The dipole moment μ_z of 1,3-dioxolane from energy bounds alone

1,3-Dioxolane, C₃H₆O₂, has the SMILES C1COCO1, whose order numbers its heavy atoms. The conformer taken has these (x, y, z) in Å and their images under (x, y) → (−x, −y): C1 (0.21, 0.73, −0.78), O3 (0.13, −1.14, 0.54), C4 (0, 0, 1.37), H on C1 (1.29, 0.84, −0.96), H on C1 (−0.34, 1.36, −1.49), H on C4 (−0.90, −0.06, 2.00). Ĥ is the Coulomb Hamiltonian of 8 electrons (32 more are frozen) in 8 orbitals: 8b² 10a² 11a² 9b² of Hartree–Fock (RHF) in cc-pVDZ, and the span of their 4 most occupied MP2 natural virtuals. Its rounded integrals define a finite-basis problem, not the continuum one. Energies are in mEh, with totals counted from E(RHF) = −266.810 Eh. The Fock levels are 8b −512, 10a −500, 11a −442, 9b −415, 12a 826, 10b 848, 11b 973 and 13a 1132. Percentages are uncertified weights of vectors in excitations i → a of the RHF determinant (only the largest are listed).

ψ is the lowest of 900 ¹A states (in C₂), and A is the dipole moment μ_z, Σqz over all charges q, about the centre of nuclear charge (in D). Operators are projected on these states. Enclose ⟨A⟩ in ψ from the concavity of the lowest energy of Ĥ + λA, using a sharp floor under the second level and these trial states, found anew at each λ in fixed orbitals: Ritz vectors in the Hartree–Fock determinant's Krylov spaces. Bounds are rounded outwards. Widths are taken from the printed bounds; other table entries, intermediate steps and diagnostics use unrounded values.

As exceptions, the worked example's bounds on ⟨A⟩, its δ, each λ* and ratios quoted in the text come from the printed numbers. The Ritz bound U is rounded up, and Temple's L down.

Shell by shell, RHF gives −0.814 (frozen electrons) − 2×1.811 (8b) + 2×3.117 (10a) + 2×1.360 (11a) − 2×2.912 (9b) ≈ −1.31. A's spectrum lies between A₋ = −17.3 and A₊ = 8.7. With ψ as a trial state, the lowest ¹A level of Ĥ + λ(A + 1.3) obeys E₀(λ) ≤ E₀(0) + λ(⟨A⟩ + 1.3). So ⟨A⟩ is enclosed by a Ritz bound U ≥ E₀(0) and Temple's L = E − σ²/(β − E) ≤ E₀(±λ), where E and σ are a trial state's mean energy and spread. β is the second level (at λ = 0, 87% 11a → 12a) rounded down, and is proved by an untimed Cholesky factorization after lifting the lowest state. λ is in mEh per D.

Krylov 4 (4 functions) has U = −37.8951. At λ = 10, L = −38.23741 − 9.0981²/(826 + 38.23741) ≈ −38.3332, so ⟨A⟩ ≥ −1.3 + (−38.3332 + 37.8951)/10 ≈ −1.344. At λ = −10, L = −37.79508 − 8.0618²/(865 + 37.79508) ≈ −37.8671, so ⟨A⟩ ≤ −1.3 + (−37.8951 + 37.8671)/10 ≈ −1.302.
λ | E | σ | β | L | ⟨A⟩
−50 | −39.8215 | 17.9 | 738 | −40.2329 | ≤ −1.253
−20 | −37.9349 | 9.65 | 847 | −38.0403 | ≤ −1.292
−10 | −37.7951 | 8.06 | 865 | −37.8671 | ≤ −1.302
−5 | −37.8151 | 7.77 | 861 | −37.8824 | ≤ −1.302
−2 | −37.8559 | 7.79 | 855 | −37.9240 | ≤ −1.285
0 | −37.8952 | 7.88 | 851 | −37.9651 | –
2 | −37.9441 | 8.03 | 846 | −38.0170 | ≥ −1.361
5 | −38.0357 | 8.35 | 839 | −38.1151 | ≥ −1.344
10 | −38.2374 | 9.10 | 826 | −38.3332 | ≥ −1.344
20 | −38.8285 | 11.1 | 797 | −38.9761 | ≥ −1.355
50 | −42.1783 | 18.2 | 704 | −42.6217 | ≥ −1.395

Summed over excited states, the uncertified curvature −E₀″(0) is χ = 2×0.347²/958 (68% 9b → 10b) + 2×0.281²/1008 (83% 8b → 10b) + 2×0.481²/1030 (49% 10a → 12a) + 2×0.957²/1334 (69% 11a → 13a) + … ≈ 0.00253. If the uncertainty δ = U − L(0) = 0.0700 and χ stayed constant, ±λ would give a width of 2δ/λ + χλ, which is least, 0.038, at λ* = √(0.1400/0.00253) ≈ 7.4. Of the actual 0.042, rounding aside, about 62% comes from curvature, 29% from the errors of L and the rest from the error of U.

For each trial space, trying round λ in a range set by λ*, the excitation gap and A's spread, and with the width in units of 0.0158, the distance from RHF's −1.3066 to the uncertified true −1.3224:
trial | dimension | ms each | δ | λ* | best λ tried | lower | upper | width
RHF | 1 | <0.1 | 110 | 290 | ±100 | −3.5 | 0.7 | 270
Krylov 2 | 2 | 1 | 3.3 | 51 | ±50 | −1.50 | −1.16 | 22
Krylov 4 | 4 | 2 | 0.070 | 7.4 | ±10 | −1.344 | −1.302 | 2.7
Krylov 6 | 6 | 3 | 0.0043 | 1.8 | ±2 | −1.3272 | −1.3177 | 0.60
Krylov 8 | 8 | 3 | 0.00031 | 0.50 | ±0.5 | −1.3237 | −1.3211 | 0.16

From Krylov 4 to Krylov 8, δ shrinks 230-fold and the width 16-fold. The RHF value, −1.30655, is first excluded by Krylov 6, and Krylov 8 proves that correlation in this space lowers ⟨A⟩ by 0.0145 to 0.0172 D. ⟨A⟩ is negative, as Krylov 2 is the first to prove. Of the uncertified shift, −0.0158, changes of occupation (chiefly 8b −0.013, 11a −0.007, 9b −0.008, 12a +0.011 and 10b +0.008) supply −0.0071. The other −0.0087 is off-diagonal, A_pq times the density matrix, with its largest terms from 8b–11b (2×0.356×(−0.00583) ≈ −0.0042), 11a–13a (2×0.544×(−0.00335) ≈ −0.0036) and 10b–11b (2×1.24×(−0.000967) ≈ −0.0024).